Forces and potentials from energy bounds for ¹Σ⁺ and ³Σ⁺ in LiH₂³⁺ (line, R = 0.8 bohr)

Two electrons move in the continuum around fixed nuclei: Li, H(1) and H(2) lie on a line in that order, with spacing R, where R = 0.8. In atomic units Ĥ = h₁ + h₂ + 1/r₁₂, with h = −∇²/2 − 3/r_Li − 1/r_H(1) − 1/r_H(2). Energies omit the nuclear repulsion, 1/0.8 + 3/0.8 + 3/1.6 = 6.875. The point group is C∞v, of whose rotations about the z axis only multiples of 45° are used to sort the states. In each of the sectors ¹Σ⁺ (totally symmetric) and ³Σ⁺, the levels are E₀ ≤ E₁ ≤ …, with each multiplet counted once. What does an enclosure of E₀ prove about the exact state?

Bounds are rounded outwards (lower ones and ρ down, upper ones up), and the factor 2λ + 2c − s is rounded up. Relative widths come from the printed numbers.

Certified lower bounds on the levels of h include −6.439 (1σ), −3.474 (2σ), −2.119 (3σ) and −1.676 (4σ). Their sums bound the levels of Ĥ, as the repulsion is positive. Bazley's projection, 1/r₁₂ ≥ (Q r₁₂ Q)⁻¹ with Q spanned by the pairs of 38 orbitals, restores part of it:

sector | some low configurations without repulsion | Bazley's E₀ ≥ | Bazley's E₁ ≥
¹Σ⁺ | (1σ)² −12.878, 1σ 2σ −9.913, 1σ 3σ −8.558 | −11.286 | −8.940
³Σ⁺ | 1σ 2σ −9.913, 1σ 3σ −8.558, 1σ 4σ −8.115 | −9.132 | −7.924

A normalized ψ of K correlated Gaussians has λ = ⟨Ĥ⟩ and r = (Ĥ − λ)ψ. Even with half its kinetic energy, h is certified to stay above −11.4. So with T the electrons' kinetic energy and any s > 0, Ĥ + c ≥ (T + s)/2 for c = 22.8 + s/2. Given ρ ≤ E₁ and μ ≥ ⟨r|(Ĥ + c)⁻¹|r⟩, the weighted Temple inequality bounds λ − E₀ by ε = μ(ρ + c)/(ρ − λ). Where Bazley's bound on E₀ is closer, ε is the distance to that. The part χ of ψ orthogonal to the exact state lies above ρ and has ⟨χ|Ĥ − E₀|χ⟩ ≤ ε, so ‖χ‖² ≤ b = ε/(ρ − λ) and ⟨χ|T|χ⟩ ≤ τ = 2ε + (2λ + 2c − s)b. By hydrogen's inequality ⟨χ|1/r|χ⟩ ≤ ‖χ‖‖∇χ‖, its 1/r₁₂ is at most √(bτ), and its Σ1/r over both electrons twice that. For an operator A ≥ 0, √⟨A⟩ obeys the triangle inequality, so the exact mean lies between the two values (√⟨ψ|A|ψ⟩ ± √⟨χ|A|χ⟩)², once the larger is divided by 1 − b. Each step is rounded outwards, with μ covering the rounding of λ, and each ± has one more unit in its last digit for the rounding of the root before it.

¹Σ⁺ has ρ = −8.94, s = 5 and c = 25.3. Some smaller bases give:

K | λ | μ | ε | b | τ | √(T in ψ) ± √τ | exact T
32 | −11.1623 | 0.00179 | 0.0132 | 0.00594 | 0.165 | 2.722 ± 0.408 | [5.3, 9.9]
64 | −11.16302 | 0.000181 | 0.00134 | 0.000603 | 0.0168 | 2.722 ± 0.131 | [6.7, 8.2]
128 | −11.1630844 | 1.22×10⁻⁵ | 0.0000898 | 4.04×10⁻⁵ | 0.00113 | 2.7221 ± 0.0338 | [7.22, 7.60]

At K = 256 (47 s), λ = −11.16308840 and μ = 1.30×10⁻⁶. Rounding up, ε = 0.00000957, b = 0.00000957/2.22308840 = 4.31×10⁻⁶, τ = 2·0.00000957 + 23.28·4.31×10⁻⁶ = 0.000120 and √(bτ) = 2.28×10⁻⁵.

A | mean in ψ | its root ± √(bound in χ) | exact mean | relative width
T | 7.40967 | 2.7221 ± 0.0111 | [7.34, 7.48] | 1.9%
1/r₁₂ | 1.567603 | 1.25204 ± 0.00479 | [1.555, 1.580] | 1.6%
Σ1/r_Li | 5.306578 | 2.30360 ± 0.00677 | [5.275, 5.338] | 1.2%
Σ1/r_H(1) | 2.807766 | 1.67564 ± 0.00677 | [2.785, 2.831] | 1.6%
Σ1/r_H(2) | 1.412864 | 1.18864 ± 0.00677 | [1.396, 1.430] | 2.4%

³Σ⁺ has ρ = −7.924, s = 5 and c = 25.3. Some smaller bases give:

K | λ | μ | ε | b | τ | √(T in ψ) ± √τ | exact T
32 | −9.1190 | 0.00430 | 0.0130 | 0.0109 | 0.325 | 2.595 ± 0.572 | [4.0, 10.2]
64 | −9.12069 | 0.000491 | 0.00713 | 0.00596 | 0.178 | 2.595 ± 0.423 | [4.7, 9.2]
128 | −9.120876 | 4.30×10⁻⁵ | 0.000625 | 0.000523 | 0.0156 | 2.595 ± 0.126 | [6.0, 7.5]

At K = 256 (46 s), λ = −9.1208909 and μ = 5.01×10⁻⁶. Rounding up, ε = 0.0000728, b = 0.0000728/1.1968909 = 6.09×10⁻⁵, τ = 2·0.0000728 + 27.36·6.09×10⁻⁵ = 0.00182 and √(bτ) = 0.000333.

A | mean in ψ | its root ± √(bound in χ) | exact mean | relative width
T | 6.73307 | 2.5948 ± 0.0428 | [6.51, 6.96] | 6.7%
1/r₁₂ | 0.75675 | 0.8699 ± 0.0184 | [0.725, 0.790] | 8.6%
Σ1/r_Li | 3.92005 | 1.9799 ± 0.0260 | [3.81, 4.03] | 5.6%
Σ1/r_H(1) | 2.75826 | 1.6608 ± 0.0260 | [2.67, 2.85] | 6.5%
Σ1/r_H(2) | 2.09230 | 1.4465 ± 0.0260 | [2.01, 2.17] | 7.6%

The total energy E is E₀ ∈ [λ − ε, λ] plus the centres' own 6.875. The virial theorem gives the force on a uniform stretch, −R dE/dR = E + ⟨T⟩:

state | E | E + ⟨T⟩ | dE/dR | the frame tends to
¹Σ⁺ | [−4.2881, −4.2880] | [3.0519, 3.1920] | [−3.99, −3.81] | expand
³Σ⁺ | [−2.2460, −2.2458] | [4.2640, 4.7142] | [−5.90, −5.33] | expand

The exact means are ordered (with overlapping ones in braces) as follows.
T: ³Σ⁺ < ¹Σ⁺
1/r₁₂: ³Σ⁺ < ¹Σ⁺
Σ1/r_Li: ³Σ⁺ < ¹Σ⁺
Σ1/r_H(1): {³Σ⁺, ¹Σ⁺}
Σ1/r_H(2): ¹Σ⁺ < ³Σ⁺